Closed walks for free fermions on a graph of six sites and six bonds

Each site has one fermion mode, and the number of particles is free. Enclose the lowest eigenvalue E₀ of
  (a) H = (−c₁†c₂ − c₂†c₃ − 2c₃†c₄ − c₃†c₅ − c₄†c₅ − c₅†c₆ + h.c.) + c₁†c₁ + c₂†c₂ + c₃†c₃ + c₄†c₄ + c₅†c₅ + c₆†c₆
  (b) H = (−c₁†c₂ − c₂†c₃ − c₃†c₄ − c₃†c₅ − c₄†c₅ − c₅†c₆ + h.c.) + 2c₁†c₁ + c₂†c₂ + c₃†c₃ + c₄†c₄ + c₅†c₅ + c₆†c₆
  (c) H = (−2c₁†c₂ − 2c₂†c₃ − c₃†c₄ − 2c₃†c₅ − 2c₄†c₅ − 2c₅†c₆ + h.c.)

Bounds, including intermediate ones, are rounded outwards (lower ones down, upper ones up). Percentages come from the rounded numbers as printed.

(a) Let T be the one-particle matrix. Filling its negative levels gives E₀ = (tr T − S)/2, with S = tr |T|. S is bounded through the traces of powers of T, which are sums over closed walks. Here tr T = 6. Applied to each site's unit vector, T, T² and T³ give
  site 1: (1, −1, 0, 0, 0, 0), (2, −2, 1, 0, 0, 0), (4, −5, 3, −2, −1, 0)
  site 2: (−1, 1, −1, 0, 0, 0), (−2, 3, −2, 2, 1, 0), (−5, 7, −10, 5, 1, −1)
  site 3: (0, −1, 1, −2, −1, 0), (1, −2, 7, −3, 0, 1), (3, −10, 15, −17, −5, 1)
  site 4: (0, 0, −2, 1, −1, 0), (0, 2, −3, 6, 0, 1), (−2, 5, −17, 12, −4, 1)
  site 5: (0, 0, −1, −1, 1, −1), (0, 1, 0, 0, 4, −2), (−1, 1, −5, −4, 6, −6)
  site 6: (0, 0, 0, 0, −1, 1), (0, 0, 1, 1, −2, 2), (0, −1, 1, 1, −6, 4)
Their squared norms add up to tr T² = 2 + 3 + 7 + 6 + 4 + 2 = 24, tr T⁴ = 9 + 22 + 64 + 50 + 21 + 10 = 176 and tr T⁶ = 55 + 201 + 649 + 479 + 115 + 55 = 1554. By Hölder's inequality, √((tr T²)³/tr T⁴) ≤ S ≤ √(n tr T²) for n sites. That is √(24³/176) ≤ S ≤ √(6·24), or 8.8625 ≤ S ≤ 12.

By the rows' sums of absolute values, every level has a size x between 0 and 5. Sum over the levels a polynomial that is nonnegative there, and whose only odd power is x:
  (x − 2)²(5 − x)(x + 9) = −x⁴ + 57x² − 196x + 180, so S ≤ (−176 + 57·24 + 180·6)/196 = 568/49 ≤ 11.5919
  (x² − 4x + 3)²(x² + 8x + 19) = x⁶ − 23x⁴ + 235x² − 384x + 171, so S ≤ (1554 − 23·176 + 235·24 + 171·6)/384 = 1043/96 ≤ 10.8646
  x(2x − 5)²(5 − x)(8x² + 80x + 225) = −32x⁶ + 1300x⁴ − 18125x² + 28125x, so S ≥ (32·1554 − 1300·176 + 18125·24)/28125 ≥ 9.0996
Finally, E₀ = (6 − S)/2.

Hence −2.4323 ≤ E₀ ≤ −1.5498, a gap of 19% of the upper bound's depth below the spectrum's mean (at 3). Numerically (uncertified) E₀ ≈ −2.0289, so the upper bound has 54% of the slack.

(b) Here tr T = 7. Applied to each site's unit vector, T, T² and T³ give
  site 1: (2, −1, 0, 0, 0, 0), (5, −3, 1, 0, 0, 0), (13, −9, 4, −1, −1, 0)
  site 2: (−1, 1, −1, 0, 0, 0), (−3, 3, −2, 1, 1, 0), (−9, 8, −7, 2, 2, −1)
  site 3: (0, −1, 1, −1, −1, 0), (1, −2, 4, −1, −1, 1), (4, −7, 8, −4, −5, 2)
  site 4: (0, 0, −1, 1, −1, 0), (0, 1, −1, 3, −1, 1), (−1, 2, −4, 5, −4, 2)
  site 5: (0, 0, −1, −1, 1, −1), (0, 1, −1, −1, 4, −2), (−1, 2, −5, −4, 8, −6)
  site 6: (0, 0, 0, 0, −1, 1), (0, 0, 1, 1, −2, 2), (0, −1, 2, 2, −6, 4)
So tr T² = 5 + 3 + 4 + 3 + 4 + 2 = 21, tr T⁴ = 35 + 24 + 24 + 13 + 23 + 10 = 129 and tr T⁶ = 268 + 203 + 174 + 66 + 146 + 61 = 918. By Hölder's inequality, √(21³/129) ≤ S ≤ √(6·21), or 8.4729 ≤ S ≤ 11.2250.

Now x ≤ 4:
  (2x − 3)²(4 − x)(x + 7) = −4x⁴ + 139x² − 363x + 252, so S ≤ (−4·129 + 139·21 + 252·6)/363 = 1305/121 ≤ 10.7852
  (2x² − 8x + 7)²(2x² + 16x + 39) = 8x⁶ − 172x⁴ + 1894x² − 3584x + 1911, so S ≤ (8·918 − 172·129 + 1894·21 + 1911·6)/3584 = 9099/896 ≤ 10.1552
  x(2x − 5)²(4 − x)(36x² + 324x + 845) = −144x⁶ + 4504x⁴ − 56325x² + 84500x, so S ≥ (144·918 − 4504·129 + 56325·21)/84500 ≥ 8.6864
Finally, E₀ = (7 − S)/2.

Hence −1.5776 ≤ E₀ ≤ −0.8432, a gap of 17% of the upper bound's depth below the spectrum's mean (at 7/2). Numerically E₀ ≈ −1.3235, so the upper bound has 65% of the slack.

(c) Here tr T = 0. Applied to each site's unit vector, T, T² and T³ give
  site 1: (0, −2, 0, 0, 0, 0), (4, 0, 4, 0, 0, 0), (0, −16, 0, −4, −8, 0)
  site 2: (−2, 0, −2, 0, 0, 0), (0, 8, 0, 2, 4, 0), (−16, 0, −26, −8, −4, −8)
  site 3: (0, −2, 0, −1, −2, 0), (4, 0, 9, 4, 2, 4), (0, −26, −8, −13, −34, −4)
  site 4: (0, 0, −1, 0, −2, 0), (0, 2, 4, 5, 2, 4), (−4, −8, −13, −8, −26, −4)
  site 5: (0, 0, −2, −2, 0, −2), (0, 4, 2, 2, 12, 0), (−8, −4, −34, −26, −8, −24)
  site 6: (0, 0, 0, 0, −2, 0), (0, 0, 4, 4, 0, 4), (0, −8, −4, −4, −24, 0)
So tr T² = 4 + 8 + 9 + 5 + 12 + 4 = 42, tr T⁴ = 32 + 84 + 133 + 65 + 168 + 48 = 530 and tr T⁶ = 336 + 1076 + 2081 + 1005 + 2552 + 672 = 7722. By Hölder's inequality, √(42³/530) ≤ S ≤ √(6·42), or 11.8232 ≤ S ≤ 15.8746.

Now x ≤ 6:
  (2x − 5)²(6 − x)(x + 11) = −4x⁴ + 339x² − 1445x + 1650, so S ≤ (−4·530 + 339·42 + 1650·6)/1445 ≤ 15.2374
  (x² − 5x + 5)²(x² + 10x + 30) = x⁶ − 35x⁴ + 575x² − 1250x + 750, so S ≤ (7722 − 35·530 + 575·42 + 750·6)/1250 = 14.2576
Finally, E₀ = −S/2.

Hence −7.1288 ≤ E₀ ≤ −5.9116, a gap of 21% of the upper bound's depth below the spectrum's mean (at 0). Numerically E₀ ≈ −6.7251, so the upper bound has 67% of the slack.